Whole electrons as constraints: NSN⁻ as the N1–S bond stretches, (5e, 5o)

The model geometry is C2v, with these bond lengths in Å: each N–S 1.52. Angle: N1–S–N2 139°. From there N1–S is set to r = 1.52, 3, 3.8 and 4.9 Å, the pieces moving rigidly. At each point H is the Coulomb Hamiltonian of 5 electrons in the 5 active orbitals of a ²A′ CASSCF/cc-pVDZ solution, with 13 inner orbitals (11 a′, 2 a″) kept full. This finite model is defined by its integrals in double precision, and its lower bounds say nothing about the continuum.

The active orbitals are rotated to diagonalize their Löwdin population on one side of the bond, A (N1), assigned to A if that exceeds ½, and made natural within each side. At 4.9 Å, A has orbitals 1, 2 and 3 of these (Cs labels):
1 (a′): N1 2p
2 (a″): N1 2pπ
3 (a′): N1 2p
4 (a″): π*(N2–S); N2 2p 77%, S 3p 21%
5 (a′): in-plane π*(N2–S); N2 2p 77%, S 3p 21%

E(r) is H's lowest doublet eigenvalue, in millihartree (mEh) from −506.317 hartree, and the stretching energy is E(4.9 Å) − E(1.52 Å). Do the density-matrix lower bounds share out fractions of an electron, and what does it buy to forbid that?

Energy bounds are rounded outwards (lower ones down, upper ones up). The gaps and percentages that follow come from the printed numbers, and are rounded up where marked ≤.

⟨H⟩ is linear in the one- and two-electron density matrices (the moments), so its minimum under conditions that every state obeys is a lower bound, here certified in interval arithmetic. The minimizing moments are called the optimum. With annihilators a, occupations n = a†a and their total N, ⟨B†B⟩ ≥ 0 for any linear combination B of monomials aa (D), a†a† (Q) or a†a (G). For aaa (T1) or a†aa (T2), the three-electron terms cancel in ⟨B†B + BB†⟩ ≥ 0. With S_z = S = 1/2, the sum rules are ⟨X(N↑ − 3)⟩ = ⟨X(N↓ − 2)⟩ = ⟨XS₊⟩ = 0 for X = 1 or a†a.

A count K, meaning a sum of occupations with integer coefficients, has integer eigenvalues, so ⟨(K − j)(K − j − 1)⟩ ≥ 0 for every whole j. This cut is linear in the moments. It says that if ⟨K⟩ has the fractional part f, then K's variance is at least f(1 − f), where G only asks for 0.

Full CI gives a numerically exact trial state Ψ, and a stretching energy of 10.291 mEh. Each lower bound below is followed by its gap to the trial energy, as a share of that. N_A counts the active electrons on A, and is listed by its mean and variance (rounded and uncertified). A ! marks a variance that no state could have.
r | E ≤ | N_A in Ψ | E ≥ by DQG | its N_A | E ≥ by DQG+T1+T2 | its N_A
1.52 Å | −0.135 | 2.137, 0.324 | −3.19 (30%) | 2.137, 0.310 | −0.501 (3.6%) | 2.137, 0.324
3 Å | 8.430 | 3.028, 0.030 | 3.81 (45%) | 3.098, 0.030 ! | 8.037 (3.8%) | 3.040, 0.032 !
3.8 Å | 9.215 | 3.004, 0.004 | 4.65 (44%) | 3.103, 0.004 ! | 9.183 (0.31%) | 3.006, 0.004 !
4.9 Å | 10.156 | 3.000, 0.000 | 3.11 (68%) | 3.128, 0.000 ! | 9.893 (2.6%) | 3.040, 0.005 !
So at 4.9 Å, DQG and DQG+T1+T2 share the charge between the sides as no state or mixture of states could. (A's number of orbitals is 3 at 4.9 Å but 2 at 1.52 Å, which shifts N_A between rows by itself.)

At 4.9 Å, Ψ has the leading weights |11111⟩ 1.00 (digits are occupations), and the mean occupations 1.00, 1.00, 1.00, 1.00, 1.00. The DQG optimum has 1.00, 1.06, 1.06, 0.94, 0.94. A search over coefficients 0 and ±1 now adds, at first one at a time, cuts that are violated by over 0.001 (n with no arrow counts both spins). Each line describes the optimum under the cuts above it, only the first few are shown, and a sum marked ≈ was taken before rounding. From DQG, each line's cut is the best of up to six tried, except an opening one for N_A.

From DQG, where E ≥ 3.11:
K = N_A = n₁ + n₂ + n₃ has the mean 1.001 + 1.064 + 1.063 ≈ 3.128 and, from its terms' variances and covariances, the variance 0.001 + 0.060 + 0.059 + 2(−0.001 + 0.000 − 0.059) ≈ 0.000, below 0.128×0.872 = 0.112 (in Ψ, 3.000 and 0.000). Imposing ⟨(K − 3)(K − 4)⟩ ≥ 0 gives E ≥ 10.150, with 99.9% of the gap closed.

From DQG+T1+T2, where E ≥ 9.893:
K = N_A = n₁ + n₂ + n₃ has the mean 3.040 and the variance 0.005, below 0.040×0.960 = 0.038 (in Ψ, 3.000 and 0.000). Imposing ⟨(K − 3)(K − 4)⟩ ≥ 0 gives E ≥ 10.155, with 99.6% of the gap closed.

At 3 Å, the orbitals are 1 [N1 2p, a′], 2 [N1 2pπ, a″], 3 [N1 2p, a′], 4 [π*(N2–S), a″] and 5 [in-plane π*(N2–S), a′], with the first 3 on A. Ψ has the leading weights |11111⟩ 0.968, |21110⟩ 0.027, |12101⟩ 0.0030, |01112⟩ 0.0013, and the mean occupations 1.03, 1.00, 1.00, 1.00, 0.97. The DQG optimum has 1.06, 1.04, 1.00, 0.97, 0.93.

From DQG, where E ≥ 3.81:
K = N_A = n₁ + n₂ + n₃ has the mean 1.060 + 1.036 + 1.003 ≈ 3.098 and, from its terms' variances and covariances, the variance 0.058 + 0.035 + 0.003 + 2(−0.029 + 0.001 − 0.005) ≈ 0.030, below 0.098×0.902 = 0.088 (in Ψ, 3.028 and 0.030). Imposing ⟨(K − 3)(K − 4)⟩ ≥ 0 gives E ≥ 6.33, with 55% of the gap closed.
K = n₂ + n₃ + n₄↓ − n₁ − n₅ has the mean 0.648 and the variance 0.215, below 0.648×0.352 = 0.228 (in Ψ, 0.668 and 0.222). Imposing ⟨K(K − 1)⟩ ≥ 0 gains next to nothing.

From DQG+T1+T2, where E ≥ 8.037:
K = N_A = n₁ + n₂ + n₃ has the mean 3.0402 and the variance 0.0319, below 0.0402×0.9598 = 0.0386 (in Ψ, 3.0284 and 0.0305). Imposing ⟨(K − 3)(K − 4)⟩ ≥ 0 gives E ≥ 8.140, with 26% of the gap closed.

The lower bounds after up to 17 such cuts each (at most 12 a round), with the share of each gap that the cut for N_A alone closes, and that all of them close (– if the search found none violated by over 0.001 at the start, or there was no gap):
r | DQG and cuts | N_A alone | all cuts | DQG+T1+T2 and cuts | N_A alone | all cuts
1.52 Å | −3.18 (30%) | – | 0.3% | −0.501 (3.6%) | – | –
3 Å | 6.33 (20%) | 55% (E ≥ 6.33) | 55% | 8.140 (2.8%) | 26% (E ≥ 8.140) | 26%
3.8 Å | 8.973 (2.4%) | 95% (E ≥ 8.973) | 95% | 9.198 (0.17%) | 47% (E ≥ 9.198) | 47%
4.9 Å | 10.150 (0.058%) | 99.9% (E ≥ 10.150) | 99.9% | 10.155 (≤ 0.0098%) | 99.6% (E ≥ 10.155) | 99.6%

At 4.9 Å, DQG with cuts (0.6 s, the whole search included) is tighter than DQG+T1+T2 without (1.6 s). In this orbital space the stretching energy is at least 3.11 − (−0.135) = 3.245 mEh by DQG, and at least 10.155 − (−0.135) = 10.29 by DQG+T1+T2 and cuts.